Testing the textbook uncertainty estimate for an inverse-square-plus-linear potential in three dimensions

(a) A particle in three dimensions has H = −∇² + V with V = 9r + 6/r² (ħ²/2m = 1). E₀ is its lowest energy. The kinetic energy here is at least (9/4)/⟨r²⟩. Let C be the minimum over s > 0 of F = 9/(4s²) + V(s). Prove or refute the claim E₀ ≥ C.
(b) A particle in three dimensions has H = −∇² + V with V = 9r + 10/r² (ħ²/2m = 1). E₀ is its lowest energy with angular momentum ℓ = 1. The kinetic energy here is at least (25/4)/⟨r²⟩. Let C be the minimum over s > 0 of F = 25/(4s²) + V(s). Prove or refute the claim E₀ ≥ C.
(c) A particle in three dimensions has H = −∇² + V with V = 9r + 14/r² (ħ²/2m = 1). E₀ is its lowest energy with angular momentum ℓ = 2. The kinetic energy here is at least (49/4)/⟨r²⟩. Let C be the minimum over s > 0 of F = 49/(4s²) + V(s). Prove or refute the claim E₀ ≥ C.

Bounds, including those on C, are rounded outwards (lower ones down, upper ones up), and energy variances are rounded up. Gaps and percentages come from the rounded numbers as printed.

(a) The ground state has no node, so work among radial states. Here ∇²ψ = ψ″ + 2ψ′/r, with weight r².

Jensen's inequality would settle it if V were convex in r², but 9r is concave in it. Here F = 9s + 33/(4s²), and
  s²(F − 33/2) = 9s³ − 33s²/2 + 33/4 = 9s(s − 5/4)² + 6(s − 75/64)² + 21/2048 ≥ 0
while F(5/4) = 45/4 + 132/25 = 1653/100 = 16.53. So C is at most that, and at least 33/2 = 16.5.

For real W(r), integrating ‖ψ′ + Wψ‖² by parts gives H = A†A + U, with A = d/dr + W and U = V + div W − W², where div W = W′ + 2W/r (it is enough to treat ψ that vanish near r = 0). As A†A ≥ 0, E₀ ≥ inf U, and a number lies under U if the difference can be written with no negative term. With W = b + a/r, U = 9r − b² + (2b − 2ab)/r + (−a² + a + 6)/r², and inf U is largest near a = −2.00 and b = 2.38. For W = 5/2 − 2/r,
  div W = 5/r − 2/r² and W² = 25/4 − 10/r + 4/r²
  U = 9r − 25/4 + 15/r
  r(U − 339/20) = 9r² − 116r/5 + 15 = 9(r − 58/45)² + 11/225 ≥ 0
so E₀ ≥ 339/20 = 16.95. That exceeds C, so the claim is true here.

Upper bound. The mean energy of any trial state is at least E₀. The state ψ = r² e^(−a²r²/2) has ⟨rⁿ⁺²⟩/⟨rⁿ⟩ = (n + 7)/(2a²) and ⟨r⟩ = 16/(5√π·a), and kinetic energy 11a²/10. So ⟨H⟩ = 11a²/10 + 144/(5√π·a) + 12a²/5, which has a minimum near a = 1.32, and a = 4/3 gives E₀ ≤ 88/45 + 108/(5√π) + 64/15 = 56/9 + 108/(5√π) < 18.41.

So 16.95 ≤ E₀ ≤ 18.41, a gap of 41% of the zero-point energy (3.52). Numerically (uncertified) E₀ ≈ 18.381. On the same scale the lower bound misses it by 41%, and the upper by 0.82%. C ≈ 16.523 lies below the numerical E₀ by 53% of that scale.

(b) Writing ψ = rYf(r), with Y a spherical harmonic, makes f a radial function in 5 dimensions, with ∇²f = f″ + 4f′/r and weight r⁴.

Jensen's inequality would settle it if V were convex in r², but 9r is concave in it. Here F = 9s + 65/(4s²), and
  s²(F − 331/16) = 9s³ − 331s²/16 + 65/4 = (s − 3/2)²(9s + 4/5) + (441/80)(s − 34/21)² ≥ 0
while F(3/2) = 27/2 + 65/9 = 373/18 < 20.73. So C is at most that, and at least 331/16 > 20.68.

Let E₁ be the next level in this sector. The Kratzer potential V₀ = 10/r² − 32/r has levels eₙ = −256/(n + 4)². Since
  r(V − V₀ − 271/8) = 9r² − 271r/8 + 32 = 9(r − 271/144)² + 287/2304 ≥ 0
min–max gives E₁ ≥ −256/25 + 271/8 = 4727/200 > 118/5. If E₁ ≥ ρ, then (H − E₀)(H − ρ) ≥ 0, so a state of mean energy η < ρ and variance σ² gives Temple's bounds η − σ²/(ρ − η) ≤ E₀ ≤ η.

For f = φ = r⁴ e^(−4r), (H + 16)f = (9r + 48/r − 18/r²)φ. Averaging over the normalized φ², ⟨rⁿ⁺¹⟩/⟨rⁿ⟩ = (n + 13)/8, so ⟨1/r⁴⟩ = 512/1485, ⟨1/r³⟩ = 64/165, ⟨1/r²⟩ = 16/33, ⟨1/r⟩ = 2/3, ⟨r⟩ = 13/8 and ⟨r²⟩ = 91/32. Then
  (f, (H + 16)f) = ⟨9r + 48/r − 18/r²⟩ = 117/8 + 32 − 96/11 = 3335/88
  ‖(H + 16)f‖² = ⟨81r² + 864 − 324/r + 2304/r² − 1728/r³ + 324/r⁴⟩ = 7371/32 + 864 − 216 + 12288/11 − 36864/55 + 6144/55 = 505785/352
so η = −16 + 3335/88 = 1927/88 and σ² = 505785/352 − (3335/88)² = 5045/7744. Thus E₀ ≥ 1927/88 − (5045/7744)/(118/5 − 1927/88) = 64459/2996 > 21.51. That exceeds C, so the claim is true here.

So 21.51 ≤ E₀ ≤ 21.90, a gap of 9.2% of the height above the bottom of the well (4.24). Numerically (uncertified) E₀ ≈ 21.854. On the same scale the lower bound misses it by 8.1%, and the upper by 1.1%. C ≈ 20.712 lies below the numerical E₀ by 27% of that scale.

(c) Writing ψ = r²Yf(r), with Y a spherical harmonic, makes f a radial function in 7 dimensions, with ∇²f = f″ + 6f′/r and weight r⁶.

Jensen's inequality would settle it if V were convex in r², but 9r is concave in it. Here F = 9s + 105/(4s²), and
  s²(F − 243/10) = 9s³ − 243s²/10 + 105/4 = (s − 9/5)²(9s + 81/10) + 3/500 ≥ 0
while F(7/4) = 63/4 + 60/7 = 681/28 < 24.322. So C is at most that, and at least 243/10 = 24.3.

The Kratzer potential V₀ = 14/r² − 40/r has levels eₙ = −400/(n + 5)². Since
  r(V − V₀ − 303/8) = 9r² − 303r/8 + 40 = 9(r − 101/48)² + 39/256 ≥ 0
min–max gives E₁ ≥ −100/9 + 303/8 = 1927/72 > 80/3.

For f = φ = r⁵ e^(−9r/2), (H + 81/4)f = (9r + 72/r − 36/r²)φ. Averaging over the normalized φ², ⟨rⁿ⁺¹⟩/⟨rⁿ⟩ = (n + 17)/9, so ⟨1/r⁴⟩ = 2187/14560, ⟨1/r³⟩ = 243/1120, ⟨1/r²⟩ = 27/80, ⟨1/r⟩ = 9/16, ⟨r⟩ = 17/9 and ⟨r²⟩ = 34/9. Then
  (f, (H + 81/4)f) = ⟨9r + 72/r − 36/r²⟩ = 17 + 81/2 − 243/20 = 907/20
  ‖(H + 81/4)f‖² = ⟨81r² + 1296 − 648/r + 5184/r² − 5184/r³ + 1296/r⁴⟩ = 306 + 1296 − 729/2 + 8748/5 − 39366/35 + 177147/910 = 935946/455
so η = −81/4 + 907/20 = 251/10 and σ² = 935946/455 − (907/20)² < 0.402. Thus E₀ ≥ 251/10 − 0.402/(80/3 − 251/10) = 29191/1175 > 24.843. That exceeds C, so the claim is true here.

So 24.843 ≤ E₀ ≤ 25.100, a gap of 4.8% of the height above the bottom of the well (5.36). Numerically (uncertified) E₀ ≈ 25.0710. On the same scale the lower bound misses it by 4.3%, and the upper by 0.54%. C ≈ 24.3019 lies below the numerical E₀ by 14% of that scale.